# Ruling out fractional charges with products of consecutive integers: H₁₀⁻ on a square lattice with spacing 0.85 Å

H₁₀⁻, on the sites (0,1), (1,1), (2,0), (2,1), (2,2), (2,3), (2,4), (3,2), (3,3), (3,4) of a square lattice with spacing 0.85 Å. We keep all 11 electrons, in 10 atom-centred combinations of ROHF/cc-pVDZ orbitals of the doublet. They are 1 = s(H1), 2 = s(H2), 3 = s(H3), 4 = s(H4), 5 = s(H5), 6 = s(H6), 7 = s(H7), 8 = s(H8), 9 = s(H9), 10 = s(H10). Only h_pp and the Coulomb integrals (pp|qq) are kept, with the mean field of the other repulsion integrals included in h.

H = Σ h_pq E_pq + ½ Σ (pq|rs) (E_pq E_rs − δ_qr E_ps), where E_pq = a†_p↑ a_q↑ + a†_p↓ a_q↓. It is defined by these rounded integrals, in units of 5 millihartree, with h_pq = h_qp and (pq|rs) = (qp|rs) = (rs|pq). Any others are zero.
h1,1 = −502, h2,2 = −665, h3,3 = −524, h4,4 = −716, h5,5 = −767, h6,6 = −712, h7,7 = −597, h8,8 = −681, h9,9 = −692, h10,10 = −566
(1,1|1,1) = 135, (1,1|2,2) = 92, (1,1|3,3) = 47, (1,1|4,4) = 55, (1,1|5,5) = 52, (1,1|6,6) = 42, (1,1|7,7) = 33, (1,1|8,8) = 36, (1,1|9,9) = 33, (1,1|10,10) = 28, (2,2|2,2) = 181, (2,2|3,3) = 70, (2,2|4,4) = 104, (2,2|5,5) = 85, (2,2|6,6) = 54, (2,2|7,7) = 38, (2,2|8,8) = 54, (2,2|9,9) = 43, (2,2|10,10) = 33, (3,3|3,3) = 115, (3,3|4,4) = 86, (3,3|5,5) = 54, (3,3|6,6) = 38, (3,3|7,7) = 29, (3,3|8,8) = 50, (3,3|9,9) = 36, (3,3|10,10) = 29, (4,4|4,4) = 189, (4,4|5,5) = 106, (4,4|6,6) = 59, (4,4|7,7) = 40, (4,4|8,8) = 82, (4,4|9,9) = 54, (4,4|10,10) = 38, (5,5|5,5) = 192, (5,5|6,6) = 104, (5,5|7,7) = 57, (5,5|8,8) = 99, (5,5|9,9) = 78, (5,5|10,10) = 50, (6,6|6,6) = 173, (6,6|7,7) = 99, (6,6|8,8) = 73, (6,6|9,9) = 98, (6,6|10,10) = 72, (7,7|7,7) = 166, (7,7|8,8) = 49, (7,7|9,9) = 74, (7,7|10,10) = 90, (8,8|8,8) = 169, (8,8|9,9) = 101, (8,8|10,10) = 54, (9,9|9,9) = 183, (9,9|10,10) = 94, (10,10|10,10) = 144

Proved bounds with decimals are rounded down, and the gaps between bounds come from the printed numbers. Means, estimates and other approximate numbers below are rounded one at a time, so a list of them can miss its exact total in the last digit, and one that shows as zero may just be small. The bounds and gains that are used to compare choices come from unrounded coefficients, so a proof with rounded ones can differ from them. Choices that are combined are tuned again together, so their gains do not simply add.

With no hopping, H depends only on the occupations n_p, which are 0, 1 or 2 and add up to 11:
H = Σ h_pp n_p + ½ Σ (pp|pp) n_p (n_p − 1) + Σ_{p<q} (pp|qq) n_p n_q.
Its lowest value E belongs to the best way of assigning whole electrons to the atoms' orbitals. Finding that is hard in general, and a lower bound that is to stay tight as a real molecule's bonds are pulled apart has to solve a problem of this type. The aim is to prove which assignment is best without listing them all.

## Letting the occupations be any real numbers

Eliminate n10 with the total, and complete the square in each of the others. The weights are all positive, and the constant that is left gives E ≥ −3619.36. All the squares vanish when every orbital has the same potential, as in electronegativity equalization, which happens at
n ≈ (1.34, 0.90, 1.61, 0.87, 0.95, 0.91, 1.16, 1.13, 0.91, 1.22).

## A good assignment

Rounding these so as to keep their total gives the occupations 1121111111, with the energy −3600. Now try moving one electron at a time.
From 1121111111, the best moves change the energy by 28 for 2 → 1, 21 for 3 → 1, 36 for 3 → 10 and 43 for 6 → 7. None of them lowers it, so E ≤ −3600.

## Using that they are integers

Any sum q of occupations, with signs, is an integer, so (q − k)(q − k − 1) ≥ 0 for every integer k. Products of any two of the n_p and 2 − n_p are nonnegative too. We may subtract positive multiples of these from H, so long as its quadratic part stays positive, and complete the squares again. A product can help only if it is negative where the bound is now reached. And if the proof is to be exact, the product must be zero for the best assignment.

So in each round we use the unrounded occupations to evaluate (q − k)(q − k − 1) for every short sum q, with the k that makes it lowest, and every product of two of the n_p and 2 − n_p. Each table below has up to ten of the negative ones, picked to favour those that are short, strongly negative, and zero for our assignment. Rounding their tuned multiples can make the quadratic part negative, so we try five choices of safety margin and number of decimals, and keep the first whose bound rounds up to the highest integer.

## Round 1

With sums of up to four occupations, there are 2450 products to choose from.

| product | its value there | gain, if it alone is added (computed) |
| --- | --- | --- |
| (n1 − 1)(n1 − 2) | −0.22 | 5.4 |
| (n10 − 1)(n10 − 2) | −0.17 | 2.0 |
| (n3 − 1)(n3 − 2) | −0.24 | 5.9 |
| (n7 − 1)(n7 − 2) | −0.13 | 1.1 |
| (n1 + n7 − 2)(n1 + n7 − 3) | −0.25 | 6.1 |
| (n1 + n8 − 2)(n1 + n8 − 3) | −0.25 | 5.2 |
| (n2 + n3 − 2)(n2 + n3 − 3) | −0.25 | 5.7 |
| (n3 + n4 − 2)(n3 + n4 − 3) | −0.25 | 7.9 |
| (n3 + n6 − 2)(n3 + n6 − 3) | −0.25 | 4.7 |
| (n3 + n9 − 2)(n3 + n9 − 3) | −0.25 | 4.6 |

Each of these is zero for 1121111111.

Tuning all the multiples together, and leaving out those that add little, subtract
27(n1 − 1)(n1 − 2) + 27(n10 − 1)(n10 − 2) + 27(n7 − 1)(n7 − 2) + 6(n2 + n3 − 2)(n2 + n3 − 3) + 25(n3 + n4 − 2)(n3 + n4 − 3)
Completing the squares exactly then gives E ≥ −3601.47.

## Round 2

With the best multiples, the squares now vanish at n ≈ (1.00, 0.98, 2.02, 0.98, 0.87, 1.06, 1.00, 1.05, 1.05, 1.00).

| product | its value there | gain, if it alone is added (computed) |
| --- | --- | --- |
| n5 (n5 − 1) | −0.11 | 0.8 |
| (n1 + n5 − 1)(n1 + n5 − 2) | −0.11 | 0.5 |
| (n2 + n5 − 1)(n2 + n5 − 2) | −0.13 | 0.9 |
| (n3 − n5 − 1)(n3 − n5 − 2) | −0.13 | 0.4 |
| (n4 + n5 − 1)(n4 + n5 − 2) | −0.13 | 1.3 |
| (n5 + n10 − 1)(n5 + n10 − 2) | −0.11 | 0.3 |
| (n5 + n7 − 1)(n5 + n7 − 2) | −0.11 | 0.4 |
| (n5 − n6 + 1)(n5 − n6) | −0.15 | 0.6 |
| (n5 − n8 + 1)(n5 − n8) | −0.15 | 0.6 |
| (n5 − n9 + 1)(n5 − n9) | −0.15 | 0.7 |

Each of these is zero for 1121111111.

Tuning all the multiples together, and leaving out those that add little, subtract in all
22(n1 − 1)(n1 − 2) + 28(n10 − 1)(n10 − 2) + 27(n7 − 1)(n7 − 2) + 14(n2 + n3 − 2)(n2 + n3 − 3) + 21(n3 + n4 − 2)(n3 + n4 − 3) + 14(n4 + n5 − 1)(n4 + n5 − 2) + 3(n5 − n9 + 1)(n5 − n9)
Completing the squares exactly then gives E ≥ −3600.17.

## Result

Every assignment has an integer energy, so the bound can be rounded up. That proves that E = −3600 exactly for this Hamiltonian, and that no assignment is better than 1121111111. Letting the occupations be any real numbers made the first bound too low by about 97 millihartree.

# The same method for H₁₀⁻ on a square lattice with spacing 1.25 Å

H₁₀⁻, on the sites (0,1), (1,1), (2,0), (2,1), (2,2), (2,3), (2,4), (3,2), (3,3), (3,4) of a square lattice with spacing 1.25 Å. We keep all 11 electrons, in 10 atom-centred combinations of ROHF/cc-pVDZ orbitals of the doublet. They are 1 = s(H1), 2 = s(H2), 3 = s(H3), 4 = s(H4), 5 = s(H5), 6 = s(H6), 7 = s(H7), 8 = s(H8), 9 = s(H9), 10 = s(H10). Only h_pp and the Coulomb integrals (pp|qq) are kept, with the mean field of the other repulsion integrals included in h.

H = Σ h_pq E_pq + ½ Σ (pq|rs) (E_pq E_rs − δ_qr E_ps), where E_pq = a†_p↑ a_q↑ + a†_p↓ a_q↓. It is defined by these rounded integrals, in units of 5 millihartree, with h_pq = h_qp and (pq|rs) = (qp|rs) = (rs|pq). Any others are zero.
h1,1 = −407, h2,2 = −520, h3,3 = −433, h4,4 = −565, h5,5 = −603, h6,6 = −571, h7,7 = −481, h8,8 = −542, h9,9 = −553, h10,10 = −468
(1,1|1,1) = 129, (1,1|2,2) = 75, (1,1|3,3) = 36, (1,1|4,4) = 41, (1,1|5,5) = 38, (1,1|6,6) = 30, (1,1|7,7) = 23, (1,1|8,8) = 26, (1,1|9,9) = 23, (1,1|10,10) = 20, (2,2|2,2) = 153, (2,2|3,3) = 55, (2,2|4,4) = 77, (2,2|5,5) = 60, (2,2|6,6) = 38, (2,2|7,7) = 27, (2,2|8,8) = 37, (2,2|9,9) = 30, (2,2|10,10) = 23, (3,3|3,3) = 120, (3,3|4,4) = 71, (3,3|5,5) = 41, (3,3|6,6) = 28, (3,3|7,7) = 21, (3,3|8,8) = 36, (3,3|9,9) = 26, (3,3|10,10) = 20, (4,4|4,4) = 153, (4,4|5,5) = 79, (4,4|6,6) = 43, (4,4|7,7) = 28, (4,4|8,8) = 59, (4,4|9,9) = 38, (4,4|10,10) = 27, (5,5|5,5) = 157, (5,5|6,6) = 77, (5,5|7,7) = 41, (5,5|8,8) = 75, (5,5|9,9) = 56, (5,5|10,10) = 36, (6,6|6,6) = 146, (6,6|7,7) = 76, (6,6|8,8) = 55, (6,6|9,9) = 74, (6,6|10,10) = 55, (7,7|7,7) = 146, (7,7|8,8) = 36, (7,7|9,9) = 55, (7,7|10,10) = 73, (8,8|8,8) = 147, (8,8|9,9) = 78, (8,8|10,10) = 41, (9,9|9,9) = 153, (9,9|10,10) = 74, (10,10|10,10) = 136

With no hopping, H depends only on the occupations n_p, which are 0, 1 or 2 and add up to 11:
H = Σ h_pp n_p + ½ Σ (pp|pp) n_p (n_p − 1) + Σ_{p<q} (pp|qq) n_p n_q.
Its lowest value E belongs to the best way of assigning whole electrons to the atoms' orbitals.

## Letting the occupations be any real numbers

Eliminate n10 with the total, and complete the square in each of the others. The weights are all positive, and the constant that is left gives E ≥ −3071.08. All the squares vanish when every orbital has the same potential, as in electronegativity equalization, which happens at
n ≈ (1.26, 0.95, 1.36, 0.99, 1.01, 1.01, 1.12, 1.11, 0.99, 1.20).

## A good assignment

Rounding these so as to keep their total gives the occupations 1121111111, with the energy −3044. Now try moving one electron at a time.
From 1121111111, the best moves change the energy by 13 for 3 → 1, 24 for 3 → 7, 27 for 3 → 8 and 16 for 3 → 10. None of them lowers it, so E ≤ −3044.

## Round 1

With sums of up to four occupations, there are 2450 products to choose from.

| product | its value there | gain, if it alone is added (computed) |
| --- | --- | --- |
| (n1 − 1)(n1 − 2) | −0.19 | 3.2 |
| (n10 − 1)(n10 − 2) | −0.16 | 1.8 |
| (n3 − 1)(n3 − 2) | −0.23 | 6.0 |
| (n1 + n10 − 2)(n1 + n10 − 3) | −0.25 | 5.2 |
| (n1 + n3 − 2)(n1 + n3 − 3) | −0.24 | 4.1 |
| (n1 + n7 − 2)(n1 + n7 − 3) | −0.24 | 3.7 |
| (n3 + n10 − 2)(n3 + n10 − 3) | −0.25 | 4.5 |
| (n3 + n5 − 2)(n3 + n5 − 3) | −0.23 | 3.0 |
| (n3 + n7 − 2)(n3 + n7 − 3) | −0.25 | 5.8 |
| (n3 + n8 − 2)(n3 + n8 − 3) | −0.25 | 5.6 |

Each of these is zero for 1121111111.

Tuning all the multiples together, and leaving out those that add little, subtract
17(n10 − 1)(n10 − 2) + 20.7(n3 − 1)(n3 − 2) + 10.7(n1 + n10 − 2)(n1 + n10 − 3) + 12.2(n1 + n3 − 2)(n1 + n3 − 3) + 20.6(n1 + n7 − 2)(n1 + n7 − 3) + 11.5(n3 + n8 − 2)(n3 + n8 − 3)
Completing the squares exactly then gives E ≥ −3051.99.

## Round 2

With the best multiples the quadratic part becomes flat in some directions, so the bound is now reached on a whole line or plane, and what matters is a product's mean over a distribution there. The distribution that the products so far can't rule out has means and variances of about
(1.00, 1.17, 1.14, 1.13, 1.03, 1.11, 1.14, 1.11, 1.15, 1.02) and (0.04, 0.02, 0.12, 0.03, 0.00, 0.01, 0.02, 0.01, 0.00, 0.02).

| product | its mean there | gain, if it alone is added (computed) |
| --- | --- | --- |
| (n2 − 1)(n2 − 2) | −0.13 | 0.5 |
| (n6 − 1)(n6 − 2) | −0.09 | 0.3 |
| (n7 − 1)(n7 − 2) | −0.09 | 0.5 |
| (n9 − 1)(n9 − 2) | −0.12 | 0.7 |
| (n2 + n7 − 2)(n2 + n7 − 3) | −0.20 | 1.0 |
| (n2 + n8 − 2)(n2 + n8 − 3) | −0.18 | 0.5 |
| (n2 + n9 − 2)(n2 + n9 − 3) | −0.20 | 0.7 |
| (n6 + n7 − 2)(n6 + n7 − 3) | −0.18 | 1.6 |
| (n6 + n9 − 2)(n6 + n9 − 3) | −0.19 | 1.0 |
| (n8 + n9 − 2)(n8 + n9 − 3) | −0.19 | 1.9 |

Each of these is zero for 1121111111.

Tuning all the multiples together, and leaving out those that add little, subtract in all
18(n10 − 1)(n10 − 2) + 25(n3 − 1)(n3 − 2) + 14(n1 + n10 − 2)(n1 + n10 − 3) + 13(n1 + n3 − 2)(n1 + n3 − 3) + 19(n1 + n7 − 2)(n1 + n7 − 3) + 6(n3 + n8 − 2)(n3 + n8 − 3) + 10(n6 + n7 − 2)(n6 + n7 − 3) + 13(n8 + n9 − 2)(n8 + n9 − 3)
Completing the squares exactly then gives E ≥ −3048.55.

## Round 3

With the best multiples the quadratic part becomes flat in some directions, so the bound is now reached on a whole line or plane, and what matters is a product's mean over a distribution there. The distribution that the products so far can't rule out has means and variances of about
(1.11, 1.12, 1.14, 1.14, 1.09, 1.06, 0.99, 1.04, 1.00, 1.31) and (0.02, 0.02, 0.12, 0.02, 0.00, 0.00, 0.06, 0.00, 0.02, 0.22).

| product | its mean there | gain, if it alone is added (computed) |
| --- | --- | --- |
| (n2 − 1)(n2 − 2) | −0.09 | 0.1 |
| (n4 − 1)(n4 − 2) | −0.10 | 0.2 |
| (n5 − 1)(n5 − 2) | −0.08 | 0.4 |
| (n1 + n2 − 2)(n1 + n2 − 3) | −0.17 | 1.0 |
| (n1 + n4 − 2)(n1 + n4 − 3) | −0.16 | 0.4 |
| (n3 + n10 − 2)(n3 + n10 − 3) | −0.20 | 0.2 |
| (n3 + n4 − 2)(n3 + n4 − 3) | −0.16 | 2.0 |
| (n7 + n10 − 2)(n7 + n10 − 3) | −0.16 | 0.9 |
| (n3 + n8 + n10 − 3)(n3 + n8 + n10 − 4) | −0.23 | 0.2 |
| (n3 + n9 + n10 − 3)(n3 + n9 + n10 − 4) | −0.24 | 0.5 |

Each of these is zero for 1121111111.

Tuning all the multiples together, and leaving out those that add little, subtract in all
24(n10 − 1)(n10 − 2) + 25(n3 − 1)(n3 − 2) + 3(n1 + n10 − 2)(n1 + n10 − 3) + 7(n1 + n7 − 2)(n1 + n7 − 3) + 20(n6 + n7 − 2)(n6 + n7 − 3) + 22(n8 + n9 − 2)(n8 + n9 − 3) + 13(n5 − 1)(n5 − 2) + 5(n1 + n2 − 2)(n1 + n2 − 3) + 11(n1 + n4 − 2)(n1 + n4 − 3) + 21(n3 + n4 − 2)(n3 + n4 − 3) + 11(n7 + n10 − 2)(n7 + n10 − 3)
Completing the squares exactly then gives E ≥ −3045.75.

## Round 4

With the best multiples the quadratic part becomes flat in some directions, so the bound is now reached on a whole line or plane, and what matters is a product's mean over a distribution there. The distribution that the products so far can't rule out has means and variances of about
(1.06, 0.99, 1.82, 0.94, 1.01, 1.05, 0.96, 1.03, 1.03, 1.11) and (0.01, 0.01, 0.15, 0.00, 0.01, 0.00, 0.01, 0.01, 0.02, 0.10).

| product | its mean there | gain, if it alone is added (computed) |
| --- | --- | --- |
| (n1 − 1)(n1 − 2) | −0.04 | 0.5 |
| (n6 − 1)(n6 − 2) | −0.04 | 0.2 |
| n4 (n4 − 1) | −0.05 | 0.2 |
| (n1 + n6 − 2)(n1 + n6 − 3) | −0.09 | 0.4 |
| (n2 + n3 − 2)(n2 + n3 − 3) | −0.08 | 0.6 |
| (n4 + n7 − 1)(n4 + n7 − 2) | −0.08 | 0.2 |
| (n4 − n6 + 1)(n4 − n6) | −0.09 | 0.2 |
| (n9 + n10 − 2)(n9 + n10 − 3) | −0.09 | 0.3 |
| (n6 + n9 + n10 − 3)(n6 + n9 + n10 − 4) | −0.14 | 0.7 |
| (n6 + n8 + n9 + n10 − 4)(n6 + n8 + n9 + n10 − 5) | −0.15 | 0.6 |

Each of these is zero for 1121111111.

Tuning all the multiples together, and leaving out those that add little, subtract in all
22(n10 − 1)(n10 − 2) + 31(n3 − 1)(n3 − 2) + 24(n6 + n7 − 2)(n6 + n7 − 3) + 22(n8 + n9 − 2)(n8 + n9 − 3) + 12(n5 − 1)(n5 − 2) + 4(n1 + n4 − 2)(n1 + n4 − 3) + 17(n3 + n4 − 2)(n3 + n4 − 3) + 15(n7 + n10 − 2)(n7 + n10 − 3) + 23(n1 − 1)(n1 − 2) + 6(n9 + n10 − 2)(n9 + n10 − 3)
Completing the squares exactly then gives E ≥ −3044.86.

## Result

Every assignment has an integer energy, so the bound can be rounded up. That proves that E = −3044 exactly for this Hamiltonian, and that no assignment is better than 1121111111. Letting the occupations be any real numbers made the first bound too low by about 135 millihartree.

# The same method for H₁₀⁻ on a square lattice with spacing 2.35 Å

H₁₀⁻, on the sites (0,1), (1,1), (2,0), (2,1), (2,2), (2,3), (2,4), (3,2), (3,3), (3,4) of a square lattice with spacing 2.35 Å. We keep all 11 electrons, in 10 atom-centred combinations of ROHF/cc-pVDZ orbitals of the doublet. They are 1 = s(H1), 2 = s(H2), 3 = s(H3), 4 = s(H4), 5 = s(H5), 6 = s(H6), 7 = s(H7), 8 = s(H8), 9 = s(H9), 10 = s(H10). Only h_pp and the Coulomb integrals (pp|qq) are kept, with the mean field of the other repulsion integrals included in h.

H = Σ h_pq E_pq + ½ Σ (pq|rs) (E_pq E_rs − δ_qr E_ps), where E_pq = a†_p↑ a_q↑ + a†_p↓ a_q↓. It is defined by these rounded integrals, in units of 5 millihartree, with h_pq = h_qp and (pq|rs) = (qp|rs) = (rs|pq). Any others are zero.
h1,1 = −277, h2,2 = −339, h3,3 = −291, h4,4 = −364, h5,5 = −387, h6,6 = −373, h7,7 = −322, h8,8 = −354, h9,9 = −362, h10,10 = −316
(1,1|1,1) = 115, (1,1|2,2) = 46, (1,1|3,3) = 20, (1,1|4,4) = 23, (1,1|5,5) = 20, (1,1|6,6) = 16, (1,1|7,7) = 13, (1,1|8,8) = 14, (1,1|9,9) = 13, (1,1|10,10) = 11, (2,2|2,2) = 123, (2,2|3,3) = 31, (2,2|4,4) = 45, (2,2|5,5) = 32, (2,2|6,6) = 20, (2,2|7,7) = 14, (2,2|8,8) = 20, (2,2|9,9) = 16, (2,2|10,10) = 13, (3,3|3,3) = 125, (3,3|4,4) = 44, (3,3|5,5) = 23, (3,3|6,6) = 15, (3,3|7,7) = 11, (3,3|8,8) = 20, (3,3|9,9) = 14, (3,3|10,10) = 11, (4,4|4,4) = 117, (4,4|5,5) = 46, (4,4|6,6) = 23, (4,4|7,7) = 15, (4,4|8,8) = 32, (4,4|9,9) = 20, (4,4|10,10) = 15, (5,5|5,5) = 125, (5,5|6,6) = 45, (5,5|7,7) = 23, (5,5|8,8) = 45, (5,5|9,9) = 32, (5,5|10,10) = 20, (6,6|6,6) = 120, (6,6|7,7) = 46, (6,6|8,8) = 32, (6,6|9,9) = 44, (6,6|10,10) = 32, (7,7|7,7) = 121, (7,7|8,8) = 21, (7,7|9,9) = 32, (7,7|10,10) = 45, (8,8|8,8) = 120, (8,8|9,9) = 46, (8,8|10,10) = 23, (9,9|9,9) = 124, (9,9|10,10) = 45, (10,10|10,10) = 118

With no hopping, H depends only on the occupations n_p, which are 0, 1 or 2 and add up to 11:
H = Σ h_pp n_p + ½ Σ (pp|pp) n_p (n_p − 1) + Σ_{p<q} (pp|qq) n_p n_q.
Its lowest value E belongs to the best way of assigning whole electrons to the atoms' orbitals.

## Letting the occupations be any real numbers

Eliminate n10 with the total, and complete the square in each of the others. The weights are all positive, and the constant that is left gives E ≥ −2221.90. All the squares vanish when every orbital has the same potential, as in electronegativity equalization, which happens at
n ≈ (1.19, 1.06, 1.12, 1.10, 1.03, 1.07, 1.12, 1.11, 1.04, 1.15).

## A good assignment

Rounding these so as to keep their total gives the occupations 2111111111, with the energy −2184. Now try moving one electron at a time.
From 2111111111, the best moves change the energy by 2 for 1 → 4, 5 for 1 → 7, 5 for 1 → 8 and 3 for 1 → 10. None of them lowers it, so E ≤ −2184.

## Round 1

With sums of up to four occupations, there are 2450 products to choose from.

| product | its value there | gain, if it alone is added (computed) |
| --- | --- | --- |
| (n1 − 1)(n1 − 2) | −0.16 | 2.0 |
| (n10 − 1)(n10 − 2) | −0.12 | 1.0 |
| (n3 − 1)(n3 − 2) | −0.11 | 0.8 |
| (n7 − 1)(n7 − 2) | −0.11 | 0.7 |
| (n8 − 1)(n8 − 2) | −0.10 | 0.6 |
| (n1 + n10 − 2)(n1 + n10 − 3) | −0.22 | 3.1 |
| (n1 + n3 − 2)(n1 + n3 − 3) | −0.22 | 3.1 |
| (n1 + n4 − 2)(n1 + n4 − 3) | −0.21 | 2.2 |
| (n1 + n7 − 2)(n1 + n7 − 3) | −0.22 | 2.8 |
| (n1 + n8 − 2)(n1 + n8 − 3) | −0.21 | 2.5 |

Each of these is zero for 2111111111.

Tuning all the multiples together, and leaving out those that add little, subtract
25(n10 − 1)(n10 − 2) + 25(n3 − 1)(n3 − 2) + 24(n7 − 1)(n7 − 2) + 22(n1 + n4 − 2)(n1 + n4 − 3)
Completing the squares exactly then gives E ≥ −2213.25.

## Round 2

With the best multiples the quadratic part becomes flat in some directions, so the bound is now reached on a whole line or plane, and what matters is a product's mean over a distribution there. The distribution that the products so far can't rule out has means and variances of about
(1.10, 1.24, 1.01, 1.00, 1.11, 1.19, 1.00, 1.20, 1.15, 1.00) and (0.02, 0.01, 0.01, 0.03, 0.00, 0.00, 0.00, 0.00, 0.00, 0.00).

| product | its mean there | gain, if it alone is added (computed) |
| --- | --- | --- |
| (n2 − 1)(n2 − 2) | −0.17 | 1.1 |
| (n6 − 1)(n6 − 2) | −0.15 | 1.7 |
| (n8 − 1)(n8 − 2) | −0.16 | 1.7 |
| (n9 − 1)(n9 − 2) | −0.13 | 1.1 |
| (n2 + n6 − 2)(n2 + n6 − 3) | −0.24 | 2.0 |
| (n2 + n8 − 2)(n2 + n8 − 3) | −0.24 | 1.8 |
| (n2 + n9 − 2)(n2 + n9 − 3) | −0.23 | 1.7 |
| (n6 + n8 − 2)(n6 + n8 − 3) | −0.24 | 3.2 |
| (n6 + n9 − 2)(n6 + n9 − 3) | −0.23 | 3.7 |
| (n8 + n9 − 2)(n8 + n9 − 3) | −0.23 | 3.5 |

Each of these is zero for 2111111111.

Tuning all the multiples together, and leaving out those that add little, subtract in all
34(n10 − 1)(n10 − 2) + 32(n7 − 1)(n7 − 2) + 22(n1 + n4 − 2)(n1 + n4 − 3) + 24(n6 − 1)(n6 − 2) + 26(n8 − 1)(n8 − 2) + 26(n9 − 1)(n9 − 2)
Completing the squares exactly then gives E ≥ −2209.22.

## Round 3

With the best multiples the quadratic part becomes flat in some directions, so the bound is now reached on a whole line or plane, and what matters is a product's mean over a distribution there. The distribution that the products so far can't rule out has means and variances of about
(1.09, 1.25, 1.29, 0.93, 1.26, 1.01, 1.05, 1.01, 1.03, 1.08) and (0.00, 0.00, 0.00, 0.01, 0.00, 0.01, 0.05, 0.01, 0.02, 0.07).

| product | its mean there | gain, if it alone is added (computed) |
| --- | --- | --- |
| (n2 − 1)(n2 − 2) | −0.19 | 1.0 |
| (n3 − 1)(n3 − 2) | −0.21 | 2.3 |
| (n5 − 1)(n5 − 2) | −0.19 | 2.0 |
| (n1 + n2 − 2)(n1 + n2 − 3) | −0.23 | 4.7 |
| (n1 + n3 − 2)(n1 + n3 − 3) | −0.24 | 4.7 |
| (n1 + n5 − 2)(n1 + n5 − 3) | −0.22 | 2.9 |
| (n2 + n3 − 2)(n2 + n3 − 3) | −0.24 | 1.7 |
| (n2 + n5 − 2)(n2 + n5 − 3) | −0.25 | 1.6 |
| (n3 + n5 − 2)(n3 + n5 − 3) | −0.25 | 2.9 |
| (n3 + n8 − 2)(n3 + n8 − 3) | −0.20 | 1.6 |

Each of these is zero for 2111111111.

Tuning all the multiples together, and leaving out those that add little, subtract in all
32(n10 − 1)(n10 − 2) + 33(n7 − 1)(n7 − 2) + 16(n1 + n4 − 2)(n1 + n4 − 3) + 28(n6 − 1)(n6 − 2) + 28(n8 − 1)(n8 − 2) + 25(n9 − 1)(n9 − 2) + 17(n3 − 1)(n3 − 2) + 20(n5 − 1)(n5 − 2) + 29(n1 + n2 − 2)(n1 + n2 − 3) + 15(n1 + n3 − 2)(n1 + n3 − 3)
Completing the squares exactly then gives E ≥ −2196.80.

## Round 4

With the best multiples the quadratic part becomes flat in some directions, so the bound is now reached on a whole line or plane, and what matters is a product's mean over a distribution there. The distribution that the products so far can't rule out has means and variances of about
(1.15, 1.10, 1.00, 1.38, 1.01, 1.05, 1.04, 1.04, 1.05, 1.19) and (0.16, 0.00, 0.00, 0.01, 0.01, 0.05, 0.04, 0.04, 0.05, 0.15).

| product | its mean there | gain, if it alone is added (computed) |
| --- | --- | --- |
| (n4 − 1)(n4 − 2) | −0.22 | 3.8 |
| (n1 + n10 − 2)(n1 + n10 − 3) | −0.22 | 0.2 |
| (n2 + n4 − 2)(n2 + n4 − 3) | −0.23 | 3.3 |
| (n3 + n4 − 2)(n3 + n4 − 3) | −0.23 | 3.6 |
| (n3 − n4 + 1)(n3 − n4) | −0.21 | 1.2 |
| (n4 + n5 − 2)(n4 + n5 − 3) | −0.24 | 2.4 |
| (n4 + n6 − 2)(n4 + n6 − 3) | −0.23 | 0.9 |
| (n4 + n8 − 2)(n4 + n8 − 3) | −0.23 | 1.7 |
| (n4 − n7)(n4 − n7 − 1) | −0.22 | 0.2 |
| (n4 − n9)(n4 − n9 − 1) | −0.20 | 0.6 |

Each of these is zero for 2111111111.

Tuning all the multiples together, and leaving out those that add little, subtract in all
33(n10 − 1)(n10 − 2) + 32(n7 − 1)(n7 − 2) + 10(n1 + n4 − 2)(n1 + n4 − 3) + 27(n6 − 1)(n6 − 2) + 31(n8 − 1)(n8 − 2) + 24(n9 − 1)(n9 − 2) + 11(n3 − 1)(n3 − 2) + 25(n5 − 1)(n5 − 2) + 29(n1 + n2 − 2)(n1 + n2 − 3) + 18(n1 + n3 − 2)(n1 + n3 − 3) + 15(n2 + n4 − 2)(n2 + n4 − 3) + 17(n3 + n4 − 2)(n3 + n4 − 3)
Completing the squares exactly then gives E ≥ −2190.29.

Before leaving any out or rounding, this round's tuning reached about −2189.53 (computed, not proved). We allow at most four rounds, so we stop here.

## Result

Every assignment has an integer energy, so the bound can be rounded up. That proves that −2190 ≤ E ≤ −2184 for this Hamiltonian, which leaves open whether 2111111111 is the best assignment.